Raising a lower bound a few operators at a time: 8 electrons in 8 orbitals of silirane with its C2–H7 bond stretched to 1.55 Å

Silirane (C₂H₆Si, SMILES C1C[SiH2]1, with its heavy atoms numbered from the left), with its C2–H7 bond stretched from 1.08 to 1.55 Å. Bond lengths in Å: C1–C2 1.54; C2–Si 1.88; C2–H6 1.08. We keep 8 electrons in 8 localized RHF/cc-pVDZ orbitals, and freeze the other 24. Filled in the mean field: 1 = σ(C1–C2), 2 = σ(C2–H6), 3 = σ(C2–H7), 4 = σ(C2–Si). Empty: 5 = σ*(C2–Si), 6 = σ*(C2–H7), 7 = σ*(C1–C2), 8 = σ*(C2–H6).

Let a_p and b_p remove an up and a down electron from orbital p, and E_pq = a_p†a_q + b_p†b_q. Then H = Σ h_pq E_pq + ½ Σ (pq|rs) (E_pq E_rs − δ_qr E_ps) is defined by these rounded integrals, with h_pq = h_qp and (pq|rs) = (qp|rs) = (rs|pq). Any others are set to zero. That can drop small repulsion integrals. With that and the rounding, this H is only a model of the active space. Energies are in millihartree.
h11 = −3659, h22 = −3629, h33 = −3085, h44 = −3327, h55 = −2419, h66 = −2846, h77 = −2759, h88 = −2747, h12 = −132, h13 = −80, h14 = −200, h15 = −59, h16 = 8, h17 = 459, h18 = 4, h23 = −83, h24 = −125, h25 = 9, h26 = 3, h27 = 17, h28 = −459, h34 = −91, h35 = 31, h36 = −578, h37 = 6, h38 = 8, h45 = −595, h46 = −5, h47 = 23, h48 = 7, h56 = 49, h57 = 5, h58 = 40, h67 = −50, h68 = 45, h78 = −43
(11|11) = 679, (11|22) = 397, (11|33) = 351, (11|44) = 404, (11|55) = 360, (11|66) = 385, (11|77) = 614, (11|88) = 403, (22|22) = 701, (22|33) = 356, (22|44) = 393, (22|55) = 342, (22|66) = 396, (22|77) = 408, (22|88) = 641, (33|33) = 540, (33|44) = 348, (33|55) = 301, (33|66) = 531, (33|77) = 353, (33|88) = 359, (44|44) = 566, (44|55) = 454, (44|66) = 377, (44|77) = 402, (44|88) = 397, (55|55) = 417, (55|66) = 328, (55|77) = 360, (55|88) = 346, (66|66) = 566, (66|77) = 391, (66|88) = 400, (77|77) = 609, (77|88) = 414, (88|88) = 642
(12|12) = 15, (14|14) = 22, (16|16) = 18, (17|17) = 147, (18|18) = 17, (23|23) = 15, (24|24) = 19, (25|25) = 16, (26|26) = 23, (27|27) = 21, (28|28) = 152, (34|34) = 18, (36|36) = 156, (37|37) = 15, (38|38) = 15, (45|45) = 105, (46|46) = 19, (47|47) = 19, (48|48) = 19, (56|56) = 15, (57|57) = 15, (58|58) = 16, (67|67) = 21, (68|68) = 21, (78|78) = 21
(11|12) = 17, (11|14) = 19, (11|15) = 29, (11|27) = −33, (11|28) = 89, (11|36) = 106, (11|37) = −28, (11|38) = −16, (11|45) = 86, (11|47) = −26, (11|48) = −19, (11|56) = −21, (11|58) = −24, (11|68) = −28, (22|12) = 18, (22|17) = −96, (22|18) = 26, (22|24) = 18, (22|35) = −17, (22|36) = 111, (22|37) = 16, (22|38) = 27, (22|45) = 108, (22|47) = 18, (22|48) = 24, (22|56) = −28, (22|67) = 33, (33|13) = 21, (33|16) = 24, (33|17) = −73, (33|23) = 23, (33|26) = 27, (33|28) = 71, (33|34) = 28, (33|45) = 83, (33|46) = 21, (33|58) = −19, (33|78) = 22, (44|14) = 34, (44|15) = 17, (44|17) = −78, (44|24) = 24, (44|25) = 22, (44|28) = 84, (44|35) = 17, (44|36) = 100, (44|45) = 75, (44|47) = −18, (44|67) = 22, (44|68) = −24, (44|78) = 24, (55|14) = 25, (55|17) = −62, (55|28) = 74, (55|36) = 85, (55|45) = 42, (55|67) = 15, (55|68) = −17, (55|78) = 16, (66|13) = 17, (66|16) = 19, (66|17) = −91, (66|23) = 19, (66|26) = 22, (66|28) = 92, (66|34) = 23, (66|45) = 103, (66|46) = 17, (66|58) = −19, (66|78) = 21, (77|15) = 24, (77|27) = −24, (77|28) = 96, (77|36) = 110, (77|37) = −21, (77|45) = 95, (77|47) = −19, (77|56) = −18, (77|58) = −20, (77|68) = −22, (88|17) = −102, (88|18) = 19, (88|36) = 115, (88|38) = 21, (88|45) = 113, (88|48) = 17, (88|56) = −22, (88|67) = 26
(12|27) = −15, (14|47) = −16, (16|67) = −16, (17|28) = −40, (17|36) = −42, (17|45) = −50, (18|78) = −17, (23|26) = 18, (24|48) = 15, (26|68) = 18, (27|78) = 17, (28|36) = 42, (28|45) = 43, (34|46) = 17, (36|45) = 45, (37|67) = 15, (38|68) = 16, (48|58) = 15

E₀ is the lowest energy of this finite-basis H for 8 electrons with total spin 0. ⟨H⟩ is linear in the moments γ_pq = ⟨E_pq⟩ and Γ(pq|rs) = ⟨E_pq E_rs⟩ − δ_qr γ_ps, the spin-free one- and two-electron reduced density matrices (RDMs). As H is real, we can take the state to be real, with γ_pq = γ_qp and Γ(pq|rs) = Γ(rs|pq) = Γ(qp|sr). Minimizing ⟨H⟩ over all values of the moments that meet a chosen set of necessary conditions is a semidefinite program, and gives a lower bound (the variational 2-RDM method, or bootstrap).

Our operators are the excitations E_pq, the triplet excitations M_pq = √6 b_p†a_q, the singlet pairs S_pq = b_q a_p + b_p a_q, the triplet pairs T_pq = √6 a_q a_p, the hole pairs S† and T†, and c_p = √2 a_p and c†. The square roots only clear fractions. Averaging a state over all directions of its spin leaves γ and Γ unchanged, so we always do so, for trial states too. Then γ and Γ determine the averages of our operators' products. Normal ordering gives
⟨E_pq†E_rs⟩ = δ_pr γ_qs + Γ(qp|rs)
⟨M_pq†M_rs⟩ = 3δ_pr γ_qs − Γ(qp|rs) − 2Γ(qs|rp)
⟨S_pq†S_rs⟩ = Γ(pr|qs) + Γ(ps|qr)
⟨T_pq†T_rs⟩ = Γ(pr|qs) − Γ(ps|qr)
For holes, add 2δ_pq w_rs + 2δ_rs w_pq − δ_ps w_rq − δ_rq w_ps to each Γ(pq|rs), where w = δ − γ.

The N-representability conditions that we impose are:
- Sum rules, two for the number of electrons and one for the total spin: Σ γ_pp = 8, Σ_r Γ(pq|rr) = 7γ_pq and Σ_r Γ(pr|rq) = −2γ_pq.
- Box bounds: 0 ≤ γ_pp ≤ 2, 0 ≤ Γ(pp|qq) ≤ 4, and any other γ is within ±1 and Γ within ±2.
- ⟨A†A⟩ ≥ 0 for each single operator A above.
- The square O†O has ⟨O†O⟩ ≥ 0 for every real combination O of the operators in a chosen basis, so that their moment matrix ⟨A†B⟩ is positive semidefinite. It has a block for each type of operator, and the constant 1 counts as type E. Complete blocks give the P (S, T), Q (S†, T†) and G (E, M) conditions.

This H is small enough to diagonalize, so we do that first. To make a trial state, we take the main kets of the exact lowest state, and optimize and round their amplitudes. This trial state, which we don't normalize, gives an upper bound. In its kets, pq creates the singlet pair a_p†b_q† + a_q†b_p†, and pp creates a_p†b_p†.
ψ = 200|11 22 33 44⟩ − 32|11 22 44 66⟩ − 16|11 22 33 55⟩ − 16|11 33 44 88⟩ − 16|22 33 44 77⟩ − 14|11 26 33 44⟩ − 12|11 25 33 44⟩ − 12|16 22 33 44⟩ + 10|11 27 33 44⟩ − 10|18 22 33 44⟩ − 9|11 22 35 44⟩ − 8|11 22 33 45⟩ − 8|11 22 33 46⟩ − 6|11 22 38 44⟩ − 5|11 22 36 45⟩ + 4|11 22 37 44⟩ + 4|17 22 33 45⟩ − 3|11 22 36 44⟩ + 3|11 22 55 66⟩ − 3|11 28 33 45⟩ − 3|11 28 36 44⟩ + 3|11 44 66 88⟩ + 3|17 22 36 44⟩ + 3|17 28 33 44⟩ + 3|22 44 66 77⟩ + 2|11 22 33 47⟩ − 2|11 22 33 48⟩ − 2|11 22 33 66⟩ − 2|11 22 33 77⟩ + 2|11 22 45 66⟩ + 2|11 25 44 66⟩ − 2|11 27 44 66⟩ − 2|14 22 33 77⟩ + 2|15 22 33 44⟩ + 2|18 22 44 66⟩ + 2|22 33 55 77⟩ − |11 22 33 88⟩ − |11 24 33 66⟩ − |11 24 33 88⟩ + |11 26 33 55⟩ − |11 27 33 55⟩ − |11 28 33 44⟩ + |11 28 45 66⟩ + |11 33 45 88⟩ + |11 33 55 88⟩ + |11 35 44 88⟩ + |11 36 45 88⟩ − |12 33 44 66⟩ − |14 22 33 55⟩ − |14 22 33 66⟩ + |16 22 33 45⟩ + |16 22 33 55⟩ + |16 25 33 44⟩ + |16 33 44 88⟩ − |17 22 36 55⟩ − |17 22 45 66⟩ − |17 28 44 66⟩ − |17 33 45 88⟩ + |18 22 33 45⟩ + |18 22 33 55⟩ + |18 26 33 44⟩ + |22 33 46 77⟩ + |22 36 45 77⟩ + |22 38 44 77⟩ + |25 33 44 77⟩ + |26 33 44 77⟩ + |33 44 77 88⟩
Its energy is U ≈ −16215.570, and its correlation energy, counted from the determinant of its most occupied natural orbitals, is 73. The orbitals hold 1.97, 1.96, 1.94, 1.97, 0.03, 0.07, 0.02 and 0.02 electrons, each rounded separately. By the gap we mean U minus the lower bound, and by a gain or loss a rise or fall of the lower bound. We also solve with complete blocks beforehand, and use that bound and E₀ to judge our progress and decide when to stop.

We start with the operators that come nearest to annihilating ψ, those whose ⟨A†A⟩ in ψ is under 0.1 times its average over all states with this number and spin:
Block E: all but the constant, E11, E22, E33, E44, E51, E52, E53, E54, E56, E61, E62, E63, E64, E71, E72, E73, E74, E76, E81, E82, E83, E84 and E86
Block M: all but M31, M32, M34, M51, M52, M53, M54, M56, M61, M62, M63, M64, M71, M72, M73, M74, M76, M81, M82, M83, M84 and M86
Block S: all but S11, S12, S13, S14, S16, S22, S23, S24, S26, S33, S34, S44 and S46
Block S†: all but S35†, S37†, S38†, S55†, S56†, S57†, S58†, S66†, S67†, S68†, S77†, S78† and S88†
Block T: all but T12, T13, T14, T16, T23, T24, T26, T34 and T46
Block T†: all but T35†, T37†, T38†, T56†, T57†, T58†, T67†, T68† and T78†
Block c: c5, c6, c7, c8
Block c†: c1†, c2†, c3†, c4†
The bound is then −19612.

At each step we look for single operators or small groups that would rule out the current minimizer, and shortlist them, mainly by cheap estimates that use ψ. We try each candidate by solving again, and keep the one that raises the bound most per operator. Those that we show or work through are picked afterwards: the winner, and a sample that favours large gains and violations. Choices are made before rounding, and ties or very near ties are broken arbitrarily. Gains, losses and computed bounds follow from the rounded gaps, so a very small gain or loss shows as zero. Moments, matrix entries, weights and other diagnostics are each rounded from unrounded values, so they can disagree in the last digits, or show as zero when small. Numbers are computed in floating point unless they are called proved. Proved bounds are rounded outwards, and the windows between them come from the printed numbers, as do percentages. By the minimizer we mean the optimal moments, taken near their analytic centre if they aren't unique.

The dual solution is a certificate: it writes ⟨H⟩ as the bound plus nonnegative terms, such as weighted squares. A term's slack is its value in ψ, so the slacks add up to the gap and show where the bound, or ψ, falls short. In a tight certificate, an operator's square can therefore have a large weight only if the operator nearly annihilates ψ. A certificate's split into squares isn't unique, so squares that we quote in different places can come from different splits.

Step 1. The gap is 3396. We try 30 candidates, and show 15.
Slack in each block or other part of the certificate, leaving out any that rounds to zero: box bounds 3292, single operators 19, E 26, M 12, S 13, S† 21, T 2, T† 10, c† 1.
Terms with most slack, taking at most one from each block: 152(2 + Γ(28|28)) has 280; 147(2 + Γ(17|17)) has 271.
(a) The minimizer has Γ(16|16) = −2 (0.00 in ψ; coefficient 18 in ⟨H⟩, counting every term with this moment), γ11 = 2, γ66 = 0, Γ(11|66) = 0 and Γ(16|61) = 0. For O = M16 − 0.6 M61,
⟨O†O⟩ = [3γ66 − 2Γ(11|66) − Γ(16|61)] + 0.36[3γ11 − 2Γ(11|66) − Γ(16|61)] + 3.6Γ(16|16) = 0.00 + 2.16 − 7.20 = −5.04, against 2.1 in ψ.
Adding M61 would constrain Γ(17|36), Γ(16|33), Γ(16|16), γ18 and 5 more, whose box-bound terms have slack 163 + 54 + 36 + 20 + 69 = 342. It gains 499.
(b) The minimizer has Γ(36|45) = −2 (−0.10 in ψ; coefficient 90 in ⟨H⟩), Γ(36|36) = −2 (−0.31 in ψ; coefficient 156 in ⟨H⟩), γ33 = 2, γ55 = 0, Γ(36|54) = 0, Γ(36|63) = 0 and Γ(45|54) = 0. For O = E36 + E45 + E63,
⟨O†O⟩ = [γ66 + Γ(36|63)] + [γ55 + Γ(45|54)] + [γ33 + Γ(36|63)] + 2Γ(36|54) + 2Γ(36|36) + 2Γ(36|45) = 0.00 + 0.00 + 2.00 + 0.00 − 4.00 − 4.00 = −6.00, against 1.3 in ψ.
Adding E63 would constrain Γ(36|36), Γ(36|45), Γ(28|36), Γ(17|36) and 4 more, whose box-bound terms have slack 264 + 171 + 163 + 163 + 39 = 800. It gains 1222.
(c) The minimizer has Γ(33|66) = 0. For O = M36 − 0.6 M63,
⟨O†O⟩ = [3γ66 − 2Γ(33|66) − Γ(36|63)] + 0.36[3γ33 − 2Γ(33|66) − Γ(36|63)] + 3.6Γ(36|36) = 0.00 + 2.16 − 7.20 = −5.04, against 1.1 in ψ.
Adding M63 would constrain Γ(36|36), Γ(36|45), Γ(28|36), Γ(17|36) and 10 more, whose box-bound terms have slack 264 + 171 + 163 + 163 + 211 = 972. It gains 751.
Gains from other candidates: E54 → 984; E54, E63 and E82 → 2537; E63, E71 and E82 → 2564; E71 → 1032; E82 → 1149; M62 → 602; M83 → 410; S22, S33 and S44 → 1484; S44 → 427; S66† → 721; T56† → 507; T68† → 501.
We keep E63, which moves an electron from σ(C2–H7) to σ*(C2–H7). The new certificate has E63 in the square of E36 − 0.73 E23 − 0.72 E13 + 0.68 E63 + …, with weight 115, and its cross terms with E63 supply all of the coefficient 156 of Γ(36|36) in ⟨H⟩.

Step 2. The gap is 2174. We try 30 candidates, and show 8.
Slack by part: box bounds 2069, E 53, M 20, S 11, S† 15, T 2, T† 4.
(a) The minimizer has Γ(17|45) = 2 (0.08 in ψ; coefficient −100 in ⟨H⟩), γ44 = 1.95, γ77 = 0.04, Γ(17|71) = −0.01 and Γ(45|54) = −0.01. For O = E17 − 0.6 E54,
⟨O†O⟩ = [γ77 + Γ(17|71)] + 0.36[γ44 + Γ(45|54)] − 1.2Γ(17|45) = 0.03 + 0.70 − 2.40 = −1.67, against 0.64 in ψ.
Adding E54 would constrain Γ(45|45), Γ(17|45) and Γ(28|45), whose box-bound terms have slack 194 + 192 + 167 = 553. It gains 712.
(b) The minimizer has Γ(27|27) = −2 (0.00 in ψ; coefficient 21 in ⟨H⟩), Γ(25|25) = −2 (0.00 in ψ; coefficient 16 in ⟨H⟩), Γ(22|22) = 1.89, Γ(55|55) = 0.01, Γ(57|57) = 0.00 and Γ(77|77) = 0.01. For O = S22 + S55 + S77,
⟨O†O⟩ = 2Γ(22|22) + 2Γ(55|55) + 2Γ(77|77) + 4Γ(25|25) + 4Γ(27|27) + 4Γ(57|57) = 3.78 + 0.02 + 0.02 − 8.00 − 8.00 + 0.00 = −12.18, against 3.9 in ψ.
Adding S22 would constrain Γ(28|28), Γ(26|26), Γ(27|27) and Γ(25|25), whose box-bound terms have slack 280 + 46 + 42 + 32 = 400. It gains 560.
(c) The minimizer has Γ(17|28) = 2 (0.06 in ψ; coefficient −80 in ⟨H⟩), Γ(28|28) = −2 (−0.15 in ψ; coefficient 152 in ⟨H⟩), γ22 = 1.94, γ88 = 0.05, Γ(17|82) = −0.01 and Γ(28|82) = −0.01. For O = E17 − E28 − E82,
⟨O†O⟩ = [γ77 + Γ(17|71)] + [γ88 + Γ(28|82)] + [γ22 + Γ(28|82)] − 2Γ(17|82) − 2Γ(17|28) + 2Γ(28|28) = 0.03 + 0.04 + 1.93 + 0.02 − 4.00 − 4.00 = −5.98, against 1.6 in ψ.
Adding E82 would constrain Γ(28|28), Γ(28|45) and Γ(17|28), whose box-bound terms have slack 280 + 167 + 155 = 602. It gains 870.
Gains from other candidates: E71 → 782; M84 → 307; S44 → 391; S77† → 465; T57† → 234.
We keep E82, which moves an electron from σ(C2–H6) to σ*(C2–H6). The new certificate has E82 in the square of E28 + 0.75 E82 − 0.74 E12 + 0.7 E85 + …, with weight 101, and its cross terms with E82 supply all of the coefficient 152 of Γ(28|28) in ⟨H⟩.

Step 3. The gap is 1304. We try 29 candidates, and show 9.
Slack by part: box bounds 1121, E 130, M 14, S 12, S† 20, T 5, T† 2.
Terms with most slack: 147(2 + Γ(17|17)) has 271; 105(2 + Γ(45|45)) has 194.
(a) The minimizer has Γ(17|17) = −2 (−0.16 in ψ; coefficient 147 in ⟨H⟩), Γ(17|45) = 2 (0.08 in ψ; coefficient −100 in ⟨H⟩), γ11 = 1.87, γ55 = 0.16, γ77 = 0.11, Γ(17|54) = −0.02, Γ(17|71) = −0.02 and Γ(45|54) = −0.04. For O = E17 + E71 − 0.9 E45,
⟨O†O⟩ = [γ77 + Γ(17|71)] + [γ11 + Γ(17|71)] + 0.81[γ55 + Γ(45|54)] + 2Γ(17|17) − 1.8Γ(17|54) − 1.8Γ(17|45) = 0.09 + 1.85 + 0.10 − 4.00 + 0.04 − 3.60 = −5.52, against 1.6 in ψ.
Adding E71 would constrain Γ(17|17) and Γ(17|45), whose box-bound terms have slack 271 + 192 = 463. It gains 472.
(b) The minimizer has Γ(27|27) = −2 (0.00 in ψ; coefficient 21 in ⟨H⟩), γ22 = 1.87, Γ(11|11) = 1.75, Γ(12|12) = 0.00, Γ(22|22) = 1.74 and Γ(77|77) = 0.03. For O = S11† + S22† + S77†,
⟨O†O⟩ = [4 − 4γ11 + 2Γ(11|11)] + [4 − 4γ22 + 2Γ(22|22)] + [4 − 4γ77 + 2Γ(77|77)] + 4Γ(12|12) + 4Γ(17|17) + 4Γ(27|27) = 0.02 + 0.00 + 3.62 + 0.00 − 8.00 − 8.00 = −12.36, against 3.4 in ψ.
Adding S77† would constrain Γ(17|17), Γ(27|27), Γ(47|47) and Γ(37|37), whose box-bound terms have slack 271 + 42 + 38 + 30 = 381. It gains 391.
Gains from other candidates: E54 → 445; M52 → 107; M54 → 264; M74 → 164; S44 → 345; S66† → 159; S88† → 111.
We keep E71, which moves an electron from σ(C1–C2) to σ*(C1–C2).

In tables, O combines the new operators, and perhaps some already in the basis, so that its square has a negative average at the minimizer.

Step 4. The gap is 832. We try 31 candidates, and show 9.
Terms with most slack: 105(2 + Γ(45|45)) has 194; the square of E45 + 0.9 E28 − 0.75 E17 + 0.74 E36 + … with weight 82 has 70; 34(2 + Γ(22|45)) has 63.
The off-diagonal moments that lower the minimizer's energy most, relative to ψ, are Γ(22|45) = −2 (−0.14 in ψ; coefficient 216 in ⟨H⟩), Γ(11|45) = −1.97 (−0.14 in ψ; coefficient 172 in ⟨H⟩), Γ(33|45) = −1.97 (−0.14 in ψ; coefficient 166 in ⟨H⟩) and Γ(22|36) = −0.97 (−0.04 in ψ; coefficient 222 in ⟨H⟩).
The minimizer has Γ(37|37) = −2 (0.00 in ψ; coefficient 15 in ⟨H⟩), Γ(33|33) = 1.47 and Γ(77|77) = 0.05. For O = S77 + 0.7 S33,
⟨O†O⟩ = 2Γ(77|77) + 0.98Γ(33|33) + 2.8Γ(37|37) = 0.10 + 1.44 − 5.60 = −4.06, against 1.9 in ψ.
Adding S33 would constrain Γ(37|37) and Γ(38|38), whose box-bound terms have slack 30 + 30 = 60. It gains 69.
Other candidates:
add | O | ⟨O†O⟩ | in ψ | gain
E11, E22, E54 | E45 + 0.8 E54 + 0.4 E22 + 0.3 E11 | −5.1 | 2.6 | 366
E54 | E45 + 0.7 E54 | −1.7 | 0.78 | 240
M54 | M45 − 0.7 M54 | −5.4 | 2.3 | 235
M64 | M46 − 0.7 M64 | −5.9 | 2.7 | 93
M72 | M27 − 0.7 M72 | −5.7 | 2.9 | 49
S44 | S44 + 0.9 S55 + 0.9 S77 | −11 | 3.3 | 327
S55† | S22† + 0.7 S55† | −4.0 | 1.9 | 279
S66† | S66† + 0.9 S11† + 0.9 S22† | −11 | 3.8 | 166
We keep S44, which takes a singlet pair from σ(C2–Si).

Step 5. The gap is 505. We try 29 candidates, and show 8.
Terms with most slack: the square of E45 + 0.9 E28 + 0.75 E36 − 0.73 E17 + … with weight 78 has 76; 23(2 + Γ(26|26)) has 46.
Off the diagonal, the energy is lowered most by Γ(22|36) = −1.05 (−0.04 in ψ; coefficient 222 in ⟨H⟩), Γ(11|36) = −1.07 (−0.04 in ψ; coefficient 212 in ⟨H⟩), Γ(36|44) = −0.98 (−0.04 in ψ; coefficient 200 in ⟨H⟩) and Γ(22|45) = −0.80 (−0.14 in ψ; coefficient 216 in ⟨H⟩).
add | O | ⟨O†O⟩ | in ψ | gain
E61 | E16 + 0.7 E61 | −2.0 | 1.0 | 49
E62 | E26 + 0.7 E62 | −2.0 | 1.0 | 69
M62 | M26 − 0.7 M62 | −5.9 | 2.8 | 70
M83 | M38 − 0.7 M83 | −5.9 | 2.8 | 35
S22 | S22 + 0.9 S66 + 0.9 S77 | −11 | 4.0 | 135
S55† | S22† + 0.7 S55† | −4.0 | 1.9 | 69
S66† | S22† + 0.7 S66† | −4.1 | 1.9 | 134
c5†, c6† | c2† + 0.7 c3† − 0.5 c5† − 0.4 c6† | −0.64 | 0.59 | 41
We keep S22, which takes a singlet pair from σ(C2–H6).

Step 6. The gap is 370. We try 31 candidates, and show 9.
Terms with most slack: the square of E45 + 0.88 E36 + 0.84 E63 − 0.77 E17 + … with weight 77 has 69; 18(2 + Γ(16|16)) has 36; 17(2 + Γ(18|18)) has 34.
(a) The minimizer has Γ(16|16) = −2 (0.00 in ψ; coefficient 18 in ⟨H⟩), γ11 = 1.87, γ66 = 0.28, Γ(11|66) = 0.46 and Γ(16|61) = −0.23. For O = M16 − 0.7 M61,
⟨O†O⟩ = [3γ66 − 2Γ(11|66) − Γ(16|61)] + 0.49[3γ11 − 2Γ(11|66) − Γ(16|61)] + 4.2Γ(16|16) = 0.15 + 2.41 − 8.40 = −5.84, against 2.8 in ψ.
Adding M61 gains 46.
(b) The minimizer has Γ(22|36) = −1.10 (−0.04 in ψ; coefficient 222 in ⟨H⟩). For A = E36, B = E25, C = E22 and D = E63,
⟨A†A⟩ = γ66 + Γ(36|63) = 0.32
⟨A†B⟩ = Γ(25|63) = −0.01, ⟨B†B⟩ = γ55 + Γ(25|52) = 0.05
⟨A†C⟩ = Γ(22|36) = −1.10, ⟨B†C⟩ = γ25 + Γ(22|25) = −0.89, ⟨C†C⟩ = γ22 + Γ(22|22) = 3.59
⟨A†D⟩ = Γ(36|36) = −0.44, ⟨B†D⟩ = Γ(25|36) = −0.04, ⟨C†D⟩ = Γ(22|36) = −1.10, ⟨D†D⟩ = γ33 + Γ(36|63) = 1.75
So O = A + 0.9B + 0.6C + 0.5D has ⟨O†O⟩ = −1.3, against 1.3 in ψ.
Adding E22 gains 99.
(c) The minimizer has Γ(37|37) = −2 (0.00 in ψ; coefficient 15 in ⟨H⟩), Γ(33|33) = 1.44 and Γ(77|77) = 0.05. For O = S77 + 0.7 S33,
⟨O†O⟩ = 2Γ(77|77) + 0.98Γ(33|33) + 2.8Γ(37|37) = 0.10 + 1.41 − 5.60 = −4.09, against 1.9 in ψ.
Adding S33 gains 73.
Gains from other candidates: the constant → 97; E33 → 88; E44 → 98; M83 → 35; S88† → 80; T56† → 45.
We keep E22, which counts the electrons in σ(C2–H6). The new certificate has E22 in the square of E25 + 0.81 E45 + 0.72 E26 + 0.52 E22 + …, with weight 40.

Step 7. The gap is 271.0. We try 29 candidates, and show 7.
Off the diagonal, the energy is lowered most by Γ(36|36) = −0.58 (−0.31 in ψ; coefficient 156 in ⟨H⟩), Γ(16|16) = −2 (0.00 in ψ; coefficient 18 in ⟨H⟩), Γ(17|17) = −0.40 (−0.16 in ψ; coefficient 147 in ⟨H⟩) and Γ(45|45) = −0.48 (−0.16 in ψ; coefficient 105 in ⟨H⟩).
add | O | ⟨O†O⟩ | in ψ | gain
E73 | E37 + 0.7 E73 | −1.9 | 0.94 | 28.1
E81 | E18 + 0.6 E81 | −1.7 | 0.72 | 31.3
M61 | M16 − 0.7 M61 | −5.8 | 2.8 | 35.0
S11 | S66 + 0.6 S11 | −3.4 | 1.5 | 77.0
S33 | S77 + 0.7 S33 | −3.9 | 1.9 | 78.0
S88† | S11† + 0.6 S88† | −3.4 | 1.4 | 72.4
T23 | T36 + 0.3 T35 − 0.1 T23 | −0.063 | 0.041 | 2.8
We keep S33, which takes a singlet pair from σ(C2–H7). To see why S66 and S33 go together, note that S66|11 22 44 66⟩ = S33|11 22 33 44⟩. These kets have amplitudes −32 and 200 in ψ, so they cancel in S66 + 0.16 S33. Its square averages to 0.0035 in ψ, against 0.10 for S66 alone. The new certificate has S33 in the square of S66 − 0.42 S36 + 0.23 S33 + 0.19 S88 + …, with weight 86, and its cross terms with S33 supply all of the coefficient 15 of Γ(38|38) in ⟨H⟩.

Step 8. The gap is 193.0. We try 30 candidates, and show 13.
Terms with most slack: the square of E45 − 0.82 E17 + 0.53 E28 + 0.39 E36 + … with weight 152 has 38; 18(2 + Γ(16|16)) has 36.
(a) The minimizer has Γ(18|18) = −2 (0.00 in ψ; coefficient 17 in ⟨H⟩), Γ(11|11) = 1.85 and Γ(88|88) = 0.07. For O = S88 + 0.6 S11,
⟨O†O⟩ = 2Γ(88|88) + 0.72Γ(11|11) + 2.4Γ(18|18) = 0.14 + 1.33 − 4.80 = −3.33, against 1.4 in ψ.
Adding S11 gains 77.1.
(b) The minimizer has γ66 = 0.15 (0.07 in ψ) and γ56 = 0.046 (0.011 in ψ; coefficient 98 in ⟨H⟩). For A = T36† and B = T35†,
⟨A†A⟩ = 6 − 3γ33 − 3γ66 + Γ(33|66) − Γ(36|63) = 0.020
⟨A†B⟩ = −3γ56 + Γ(33|56) − Γ(35|63) = −0.148, ⟨B†B⟩ = 6 − 3γ33 − 3γ55 + Γ(33|55) − Γ(35|53) = 0.24
So O = A + 0.5B has ⟨O†O⟩ = −0.068, against 0.055 in ψ.
Adding T35† gains 3.2.
(c) The minimizer has Γ(16|16) = −2 (0.00 in ψ; coefficient 18 in ⟨H⟩), γ11 = 1.92, γ66 = 0.15, Γ(11|66) = 0.21 and Γ(16|61) = −0.08. For O = M16 − 0.7 M61,
⟨O†O⟩ = [3γ66 − 2Γ(11|66) − Γ(16|61)] + 0.49[3γ11 − 2Γ(11|66) − Γ(16|61)] + 4.2Γ(16|16) = 0.11 + 2.66 − 8.40 = −5.63, against 2.8 in ψ.
Adding M61 gains 34.5.
Gains from other candidates: E44 → 7.0; E61 → 34.1; E81 → 31.4; M34, M54 and M71 → 11.6; M54 → 5.8; S66† → 50.4; S77† → 9.3; S88† → 42.2; T24 and T34 → 4.6; T56† → 4.4.
We keep S11, which takes a singlet pair from σ(C1–C2). Note that S77|22 33 44 77⟩ = S11|11 22 33 44⟩. These kets have amplitudes −16 and 200 in ψ, so they cancel in S77 + 0.08 S11. Its square averages to 0.0018 in ψ, against 0.027 for S77 alone. The new certificate has S11 in the square of S77 + 0.45 S17 + 0.27 S66 + 0.19 S11 + …, with weight 88, and its cross terms with S11 supply all of the coefficient 18 of Γ(16|16) in ⟨H⟩.

If a square averages to −v at the minimizer, forcing it up to zero should raise the bound by about kv²/2, where k is its stiffness. A new operator often gains more than that, since it allows other squares too. One extra solve gives the stiffness of every square: 1/k = gᵀ(∇²Φ)⁻¹g, where g is the gradient of that average with respect to the independent moments, and Φ = −μ Σ log det is the interior-point solver's barrier, summed over the blocks and scalar inequalities, at the central path's point with μ = gap/200. These estimates can be a poor guide, so we leave them out at steps where box bounds account for much of the gap, and out of a step's table, or its set of worked examples, if that has an estimate far above the gap.

Step 9. The gap is 115.9. We try 29 candidates, and show 13.
Slack by part: E 55, M 12, S 28, S† 14, T 3, T† 4.
Terms with most slack: the square of E45 + 0.56 E28 − 0.55 E17 + 0.41 E36 + … with weight 165 has 35; the square of S55 + 0.34 S88 + 0.33 S77 + 0.29 S44 + … with weight 82 has 16.
(a) The minimizer has Γ(17|45) = 0.35 (0.08 in ψ; coefficient −100 in ⟨H⟩) and Γ(45|45) = −0.46 (−0.16 in ψ; coefficient 105 in ⟨H⟩). For A = E17, B = E45, C = E54 and D = E71,
⟨A†A⟩ = γ77 + Γ(17|71) = 0.06
⟨A†B⟩ = Γ(17|54) = −0.072, ⟨B†B⟩ = γ55 + Γ(45|54) = 0.14
⟨A†C⟩ = Γ(17|45) = 0.35, ⟨B†C⟩ = Γ(45|45) = −0.46, ⟨C†C⟩ = γ44 + Γ(45|54) = 1.87
⟨A†D⟩ = Γ(17|17) = −0.32, ⟨B†D⟩ = Γ(17|45) = 0.35, ⟨C†D⟩ = Γ(17|54) = −0.07, ⟨D†D⟩ = γ11 + Γ(17|71) = 1.93
So O = A − 0.8B − 0.4C + 0.3D has ⟨O†O⟩ = −0.18, against 0.27 in ψ.
Adding E54 would give the enlarged matrix the lowest eigenvalue −0.21, whose eigenvector's square has stiffness 170, which suggests a gain of 3.7. It gains 35.4.
(b) The minimizer has Γ(11|11) = 1.868 (1.96 in ψ), Γ(17|17) = −0.32 (−0.16 in ψ; coefficient 147 in ⟨H⟩), γ11 = 1.932, γ77 = 0.07 and Γ(77|77) = 0.06. For O = S11† + 0.2 S77†,
⟨O†O⟩ = [4 − 4γ11 + 2Γ(11|11)] + 0.04[4 − 4γ77 + 2Γ(77|77)] + 0.8Γ(17|17) = 0.008 + 0.154 − 0.256 = −0.094, against 0.058 in ψ.
Adding S77† would give eigenvalue −0.11 and stiffness 62, so we expect 0.4. It gains 6.6.
Gains from other candidates: M34 → 1.0; M54 → 5.9; S37† → 0.8; S38† → 1.3; S55† → 12.7; S66† → 15.1; T23 → 2.2; T24 and T34 → 4.7; T35† → 3.2; T35†, T37† and T38† → 7.3; T56† → 5.1.
We keep E54, which moves an electron from σ(C2–Si) to σ*(C2–Si).

Step 10. The gap is 80.5. We try 30 candidates, and show 13.
(a) The minimizer has γ44 = 1.92 (1.97 in ψ) and Γ(25|44) = −0.38 (−0.23 in ψ; coefficient 44 in ⟨H⟩). For A = M24, B = M34, C = M54 and D = M64,
⟨A†A⟩ = 3γ44 − 2Γ(22|44) − Γ(24|42) = 0.122
⟨A†B⟩ = −2Γ(23|44) − Γ(24|43) = −0.023, ⟨B†B⟩ = 3γ44 − 2Γ(33|44) − Γ(34|43) = 0.239
⟨A†C⟩ = −Γ(24|45) − 2Γ(25|44) = 0.580, ⟨B†C⟩ = −Γ(34|45) − 2Γ(35|44) = 0.52, ⟨C†C⟩ = 3γ44 − 2Γ(44|55) − Γ(45|54) = 5.73
⟨A†D⟩ = −Γ(24|46) − 2Γ(26|44) = 0.42, ⟨B†D⟩ = −Γ(34|46) − 2Γ(36|44) = 0.35, ⟨C†D⟩ = −2Γ(44|56) − Γ(45|64) = −0.07, ⟨D†D⟩ = 3γ44 − 2Γ(44|66) − Γ(46|64) = 5.43
So O = A + 0.5B − 0.15C − 0.1D has ⟨O†O⟩ = −0.031, against 0.14 in ψ.
Adding M34, M54 and M64 would give eigenvalue −0.18 and stiffness 5.6, so we expect 0.1. They gain 3.8, and separately they gain 0.7, 0.7 and 0.4.
(b) The minimizer has Γ(33|33) = 1.75 (1.93 in ψ) and γ36 = −0.11 (−0.02 in ψ; coefficient −1156 in ⟨H⟩). For A = S33†, B = S36† and C = S66†,
⟨A†A⟩ = 4 − 4γ33 + 2Γ(33|33) = 0.06
⟨A†B⟩ = −2γ36 + 2Γ(33|36) = 0.03, ⟨B†B⟩ = 2 − γ33 − γ66 + Γ(33|66) + Γ(36|63) = 0.02
⟨A†C⟩ = 2Γ(36|36) = −0.78, ⟨B†C⟩ = −2γ36 + 2Γ(36|66) = 0.26, ⟨C†C⟩ = 4 − 4γ66 + 2Γ(66|66) = 3.63
So O = A − 0.6B + 0.2C has ⟨O†O⟩ = −0.20, against 0.010 in ψ.
Adding S66† would give eigenvalue −0.21 and stiffness 22, so we expect 0.5. It gains 14.1.
Gains from other candidates: the constant → 9.8; E33 → 9.8; M32 → 0.9; M63 → 7.7; M76 → 0.8; S38† → 1.6; S88† → 8.1; T13, T23 and T34 → 9.8; T37† → 1.6; T38† → 2.1; T78† → 3.1.
We keep S66†, which puts a singlet pair into σ*(C2–H7). Note that S33†|11 22 44 66⟩ = S66†|11 22 33 44⟩. These kets have amplitudes −32 and 200 in ψ, so they cancel in S33† + 0.16 S66†. Its square averages to 0.0012 in ψ, against 0.10 for S33† alone. The new certificate has S66† in the square of S36† − 0.94 S33† + 0.45 S16† − 0.26 S66† + …, with weight 63, and its cross terms with S66† supply 61 of the coefficient 156 of Γ(36|36) in ⟨H⟩.

Steps 11 to 18, showing only what we keep:
step | gap | add | O | ⟨O†O⟩ | in ψ | gain
11 | 66.4 | 1 | E22 + E88 + 0.8 E47 − 0.7 E16 − 2.1 | −0.12 | 0.030 | 7.6
12 | 58.8 | E11 | E11 − 0.9 E48 + 0.8 E77 − 0.4 E22 − 1.2 | −0.051 | 0.030 | 6.0
13 | 52.8 | E33 | E11 − E33 − E66 + 0.7 E77 − 0.6 E21 | −0.044 | 0.054 | 4.4
14 | 48.4 | E62 | E22 − E33 − 0.9 E66 − 0.8 E65 + 0.7 E88 − 0.2 E62 | −0.070 | 0.055 | 3.8
15 | 44.6 | S77† | S11† + 0.1 S77† | −0.036 | 0.0025 | 2.6
16 | 42.0 | S88† | S22† + 0.1 S88† | −0.032 | 0.0029 | 2.7
17 | 39.3 | T12 | T28 + 0.9 T17 − 0.1 T12 | −0.037 | 0.011 | 2.3
18 | 37.0 | E83 | E13 + 0.7 E43 − 0.2 E22 + 0.2 E33 − 0.1 E63 − 0.1 E83 | −0.0075 | 0.031 | 1.9

Step 19. The gap is 35.1. We try 34 candidates, and show 6.
Terms with most slack: the square of E28 − 0.94 E17 + 0.87 E45 + 0.57 + … with weight 121 has 5; the square of S55 + 0.88 S88 + 0.78 S66 + 0.74 S77 + … with weight 26 has 1.9; the square of S22† + 0.8 S11† + 0.24 S44† + 0.22 S33† + … with weight 54 has 1.7.
Off the diagonal, the energy is lowered most by Γ(28|28) = −0.23 (−0.15 in ψ; coefficient 152 in ⟨H⟩), Γ(17|17) = −0.23 (−0.16 in ψ; coefficient 147 in ⟨H⟩), Γ(45|45) = −0.25 (−0.16 in ψ; coefficient 105 in ⟨H⟩) and Γ(22|45) = −0.164 (−0.139 in ψ; coefficient 216 in ⟨H⟩).
Gains from some candidates: M34 → 0.3; M76 → 0.4; S26 → 0.3; S35† → 0.3; S55† → 1.3; T24 and T34 → 2.1.
A larger group can help where its members can't. So when progress is slow, we may also add many of a block's operators at once, and repeatedly drop those that the certificate needs least. Of the groups along the way that are small enough for one step (never over 14) and keep over 15% of the gain that the pruning starts with, we take the one that gains most per operator. Blocks that are hardly violated or lack fewer than four operators are left out. A dash means that the operators added gain too little to be worth pruning, or that pruning left no such group.
block | lowest eigenvalue if complete | missing operators | gain from all | group left by pruning | its gain | per operator
E | −0.055 | 14 | 11.4 | E44, E52, E53, E61, E64, E73 | 7.1 | 1.2
M | −0.20 | 22 | 10.8 | M32, M52, M62, M72, M82 | 4.0 | 0.80
S | −0.085 | 9 | 2.6 | – | – | –
S† | −0.066 | 10 | 6.2 | S55†, S56† | 1.7 | 0.85
T | −0.053 | 8 | 7.3 | T13, T23, T24, T34 | 5.9 | 1.5
T† | −0.065 | 9 | 11.6 | T56†, T58†, T67†, T68†, T78† | 9.6 | 1.9
We keep T56†, T58†, T67†, T68† and T78†.

Steps 20 to 26, showing only what we keep:
step | gap | add | O | ⟨O†O⟩ | in ψ | gain
20 | 25.45 | S55† | S44† + 0.1 S55† | −0.032 | 0.0029 | 1.94
21 | 23.51 | M82 | M28 + 0.5 M65 − 0.4 M17 − 0.3 M66 − 0.1 M82 | −0.044 | 0.028 | 0.96
22 | 22.55 | M71 | M17 − M48 − 0.2 M71 | −0.094 | 0.090 | 0.85
23 | 21.70 | T37† | T36† − 0.5 T17† − 0.3 T37† − 0.05 T56† + 0.04 T68† − 0.04 T78† | −0.016 | 0.018 | 0.73
24 | 20.97 | T35† | T45† + 0.9 T36† + 0.4 T35† + 0.4 T46† + 0.04 T68† | −0.018 | 0.031 | 0.59
25 | 20.38 | T38† | (no short one found with round coefficients and a sizeable violation) | – | – | 0.53
26 | 19.85 | E86 | E28 + 0.7 E17 + 0.6 E86 + 0.1 E82 | −0.047 | 0.025 | 0.39

At steps 24 and 26 we also tried adding many operators at once and pruning them, but got no better small group. With 30 operators added, the bound is −16235.03 and the gap is 19.46. We stop here to keep the program small.

To judge what completing one block would gain, we can add up kv²/2 over the negative eigenvectors that it would have at the last minimizer:
block | lowest eigenvalue | Σ kv²/2 | gain
E | −0.077 | 0.02 | 4.28
M | −0.21 | 0.10 | 3.79
S | −0.11 | 0.11 | 1.91
S† | −0.052 | 0.05 | 1.46
T | −0.046 | 0.03 | 1.74
T† | −0.014 | <0.01 | 0.18
Completing every block, which gives all of P, Q and G, would leave a gap of 10.60. Adding the T1 and T2 conditions as well, ⟨O†O + OO†⟩ ≥ 0 for every cubic O, would leave 3.97.

A cheaper search takes the candidate with the highest score per operator at each step, without trying the others. Let −v be the lowest eigenvalue that the candidate's block would have at the minimizer, and s the average in ψ of that eigenvector's square. To offset the factors √6, we divide the violations in blocks M, T and T† by 3 before comparing them. From the same start, each score picks up to 13 operators, and stops sooner if it finds no candidate that fits. These are its picks, and the gap after each:
By the violation v: S66† → 2675; S88† → 2150; S77† → 1684; S55† → 1323; E63 → 705; E82 → 352; E54 → 146.8; E11 → 94.0; S33 → 85.9; S11 → 77.5; S16 → 75.8; E71 → 57.2; S44 → 54.4.
By the relative violation v/(v + s): the constant → 2468; E63 → 1711; S44 → 1421; S22 → 1041; E71 → 453; S38† → 451; S33 → 372; T12 → 369; S11 → 292.6; S66† → 278.7; S77† → 273.1; S16 → 272.5; E54 → 79.3.
By their product v²/(v + s): S66† → 2675; S88† → 2150; S77† → 1684; S55† → 1323; E63 → 705; E82 → 352; E54 → 146.8; E11 → 94.0; S33 → 85.9; S11 → 77.5; S16 → 75.8; S22 → 71.2; S26 → 70.3.
The search above left 48.4 after 13 operators.

The sum-of-squares certificate for the conditions that we chose, rounded to rational numbers and verified in exact arithmetic, proves E₀ ≥ −16235.04. These are some of its main squares:
weight | operator | slack
397 | E28 + 0.14 E45 − 0.14 E88 + 0.3 + … | 1.2
382 | E17 − 0.15 E45 + 0.12 E11 + 0.11 E77 + … | 1.2
249 | E36 − 0.26 E66 − 0.25 E33 + 0.33 + … | 1.0
215 | E45 − 0.13 E55 + 0.13 E88 − 0.34 + … | 0.7
155 | T17† + 0.13 T47† + 0.1 T27† − 0.08 T12† + … | 0.5
147 | T28† + 0.13 T48† + 0.1 T18† + 0.1 T25† + … | 0.7
Since E28 takes an electron from the nearly empty σ*(C2–H6), it nearly annihilates ψ, and its square averages to only 0.018 there.

With the trial state, we have proved −16235.04 ≤ E₀ ≤ −16215.57, a window of 19.47, or 27% of ψ's correlation energy. Our earlier diagonalization gave E₀ ≈ −16219.41, so the lower bound is off by 15.63 and the upper by 3.84.